Ground state of 5 logarithmic charges on the interval (−2, 3) beside 3 fixed charges

5 classical unit charges move on the interval (−2, 3), with the pair energy −ln|x − x′|. Each also has the energy U(x) = −ln|x + 2| − (3/2) ln|x| − 3 ln|x − 3|, from a charge 1 fixed at −2, a charge 3/2 fixed at 0 and a charge 3 fixed at 3. Find the lowest energy E₀, and how many charges lie on each side of 0.

Bounds, including the cost of any other n, are rounded outwards (lower ones down, upper ones up). Gaps come from the printed bounds.

With the order fixed, and the number n of charges left of 0, every term is convex, so the energy lies above its tangent plane and a stationary point is that sector's minimum. Following Stieltjes, let y = Π(x − x_i). The force on x_i from the other mobile charges is y″/(2y′), and must equal U′ = −1/(x + 2) − (3/2)/x − 3/(x − 3). So (x³ − x² − 6x)y″ + (11x² + 3x − 18)y′ vanishes at all 5 zeros of y, and is a multiple of y. The leading power fixes the factor as 75x + λ, with λ still free.

Moving 75xy to the left leaves a tridiagonal eigenvalue problem for λ:
1 ↦ −75x
x ↦ −64x² + 3x − 18
x² ↦ −51x³ + 4x² − 48x
x³ ↦ −36x⁴ + 3x³ − 90x²
x⁴ ↦ −19x⁵ − 144x³
x⁵ ↦ −5x⁵ − 210x⁴
The leading minors of λ minus this matrix, by the three-term recursion, are
λ
λ² − 3λ − 1350
λ³ − 7λ² − 4410λ + 5400
λ⁴ − 10λ³ − 8979λ² + 32400λ + 6180300
λ⁵ − 10λ⁴ − 14163λ³ + 68688λ² + 29041740λ − 27993600
λ⁶ − 5λ⁵ − 18203λ⁴ + 37773λ³ + 65211390λ² − 12060900λ − 24799365000

The last has 6 real roots. Each gives a y with a different n, as isolating its zeros in interval arithmetic shows, so every sector is covered. Σx and E use the unrounded zeros.
λ | Σx | zeros | n | E, at least
−114.579 | −5.767 | −1.876, −1.6, −1.208, −0.757, −0.327 | 5 | −14.7787
−64.426 | −3.128 | −1.85, −1.516, −1.043, −0.505, 1.786 | 4 | −20.2991
−20.791 | −0.831 | −1.817, −1.404, −0.807, 1.174, 2.024 | 3 | −22.589191
20.726 | 1.354 | −1.766, −1.222, 0.721, 1.457, 2.164 | 2 | −22.0146
66.067 | 3.74 | −1.661, 0.444, 1.024, 1.66, 2.273 | 1 | −18.4737
118.005 | 6.474 | 0.292, 0.729, 1.262, 1.827, 2.365 | 0 | −11.4418
Each sector attains its E, so −22.589191 ≤ E₀ ≤ −22.589190, with n = 3. Any other n costs at least 0.57 more. For n = 3, y ≈ x⁵ + 0.8311x⁴ − 5.353x³ − 4.844x² + 5.652x + 4.893.

Cluster bounds, for comparison. Averaging over all subsets of m charges, E is 20/(m(m − 1)) times the mean energy of a subset in the weaker field tU, with t = (m − 1)/4. The same equation gives a subset's minimum. The last column is the gap per pair, relative to the unit coupling.
m | t | best positions | minimum | factor | lower bound | gap
2 | 1/4 | −1.637, 1.716 | −3.01004 | 10 | −30.101 | 75%
3 | 1/2 | −1.769, −0.896, 1.766 | −7.55629 | 10/3 | −25.188 | 26%
4 | 3/4 | −1.768, −1.106, 1.038, 2.033 | −14.28343 | 5/3 | −23.806 | 12%